Freezing one spin at a time: a lower bound for an acyclic C₁₄H₁₆ dication in the Hubbard model

The neutral parent is C₁₄H₁₆, with the SMILES C=CC=C(C=C)C(C=C)=CC(=C)C=C. Its 14 carbons, numbered in that order, have one π orbital each, and the 13 bonds are 1–2–3–4–5–6, 7–8–9, 10–11–12, 13–14, 4–7, 7–10 and 11–13. The Hamiltonian is H = −t Σ hᵢⱼ + U Σ nᵢ↑nᵢ↓, where hᵢⱼ = Σσ (c†ᵢσ cⱼσ + h.c.) hops along a bond. Here t = 1 and U = 1, so energies are in units of t.

We bound E₀, the lowest energy of this finite lattice model with 12 π electrons, from below using only 14×14 matrices.

Bounds are rounded outwards (lower ones down, upper ones up), unless marked “about”. Gaps and percentages come from the printed numbers.

The Hückel levels are ±2.224, ±1.833, ±1.454, ±1.218, ±0.819, ±0.584 and ±0.289, so 12 free electrons close a shell below a gap of 0.295. Minimizing the one-body part and the interaction separately gives about −16.26. From above, the best determinant found gives −13.641 and a matrix-product state of bond dimension 200 gives E₀ ≤ −13.910, a correlation energy of 0.269.

Every multiplet has a state with six electrons of each spin. Write H = H↑ + H↓, where H↑ has the up spins' one-body terms and half of the interaction. The down electrons don't move in H↑ (a Falicov–Kimball model), so its minimum is found by freezing them on six atoms, raising those by 0.5, and filling the lowest six levels. H↓ has the same minimum. There are 3,003 patterns, and all were bounded in interval arithmetic in 0.3 s. These are the lowest eight and the highest two. A bond is cut if just one of its ends holds a frozen electron.

frozen on | equivalent patterns | bonds cut | moving electrons there | energy ≥
{1, 3, 4, 6, 10, 12} | 1 | 8 | 1.68 | −7.1674
{1, 3, 7, 9, 10, 12} | 1 | 8 | 1.69 | −7.1666
{1, 3, 6, 9, 10, 12} | 1 | 8 | 1.70 | −7.1649
{1, 3, 9, 10, 12, 13} | 1 | 9 | 1.70 | −7.1515
{1, 3, 6, 10, 12, 13} | 1 | 9 | 1.69 | −7.1515
{1, 3, 5, 9, 10, 12} | 1 | 9 | 1.71 | −7.1491
{1, 3, 6, 8, 10, 12} | 1 | 9 | 1.70 | −7.1489
{1, 3, 9, 10, 12, 14} | 1 | 8 | 1.73 | −7.1486
{2, 5, 8, 11, 13, 14} | 1 | 8 | 2.39 | −6.7870
{5, 6, 8, 9, 13, 14} | 1 | 3 | 2.52 | −6.7854

With {1, 3, 4, 6, 10, 12} frozen, the filled levels are −2.029, −1.679, −1.326, −1.038, −0.715 and −0.379, and the next is 0.122. Before rounding, the filled levels add up to the table's first energy, so E₀ ≥ 2×(−7.1674) = −14.3348. That closes 82% of the distance from −16.26 to the upper bound and leaves 158% of the correlation energy.

Nothing yet makes the frozen and the moving electrons share one density, as the two spins do at Sᶻ = 0 in any multiplet. Adding Σ wᵢ(nᵢ↑ − nᵢ↓) to H↑ and subtracting it from H↓ leaves H unchanged, and keeps the halves mirror images. A moving electron now pays wᵢ and a frozen one −wᵢ. The table gives densities per spin and atom for the pattern above, each rounded on its own, and tuned values of w, with w₁ = 0.

atom | frozen | moving | trial state | w
1 | 1 | 0.21 | 0.35 | 0
2 | 0 | 0.56 | 0.46 | 0.08
3 | 1 | 0.27 | 0.36 | 0.02
4 | 1 | 0.36 | 0.43 | 0.05
5 | 0 | 0.58 | 0.48 | 0.08
6 | 1 | 0.29 | 0.44 | 0.04
7 | 0 | 0.55 | 0.43 | 0.05
8 | 0 | 0.49 | 0.48 | 0.08
9 | 0 | 0.53 | 0.43 | 0.04
10 | 1 | 0.30 | 0.37 | 0.03
11 | 0 | 0.57 | 0.46 | 0.08
12 | 1 | 0.24 | 0.33 | −0.03
13 | 0 | 0.49 | 0.49 | 0.08
14 | 0 | 0.54 | 0.47 | 0.07

lowest patterns now | bonds cut | filled levels' sum ≥ | Σw over the pattern | energy ≥
{1, 2, 4, 6, 11, 14} | 9 | −6.6976 | 0.32 | −7.0176
{2, 5, 9, 10, 11, 14} | 9 | −6.6364 | 0.38 | −7.0164
{1, 2, 4, 6, 8, 14} | 8 | −6.6963 | 0.32 | −7.0163
{2, 5, 9, 11, 12, 14} | 8 | −6.6957 | 0.32 | −7.0157
{2, 7, 9, 11, 12, 14} | 9 | −6.7248 | 0.29 | −7.0148
{2, 5, 7, 9, 10, 14} | 9 | −6.6642 | 0.35 | −7.0142

So E₀ ≥ 2×(−7.0176) = −14.0352, and the gap shrinks by 71%, to 47% of the correlation energy. For other U and electron numbers N the same steps give:

U | N | a lowest pattern at w = 0 | bonds cut | E₀ ≥ | with tuned w | E₀ ≤ (determinant)
−4 | 12 | {2, 5, 7, 9, 11, 14} | 12 | −32.353 | −32.110 | −29.707
0.5 | 12 | {1, 3, 6, 9, 10, 12} | 8 | −15.237 | −15.064 | −14.950
2 | 12 | {1, 3, 4, 6, 10, 12} | 8 | −12.864 | −12.411 | −11.140
4 | 12 | {1, 3, 6, 10, 12, 13} | 9 | −10.864 | −10.279 | −7.679
8 | 12 | {1, 3, 5, 6, 9, 14} | 6 | −9.173 | −8.364 | −5.251
16 | 12 | {1, 3, 5, 6, 9, 14} | 6 | −8.090 | −7.335 | −4.356
1 | 10 | {1, 3, 6, 9, 12} | 6 | −14.015 | −13.575 | −13.219
1 | 14 | {2, 4, 6, 8, 10, 12, 13} | 13 | −13.863 | −13.863 | −13.343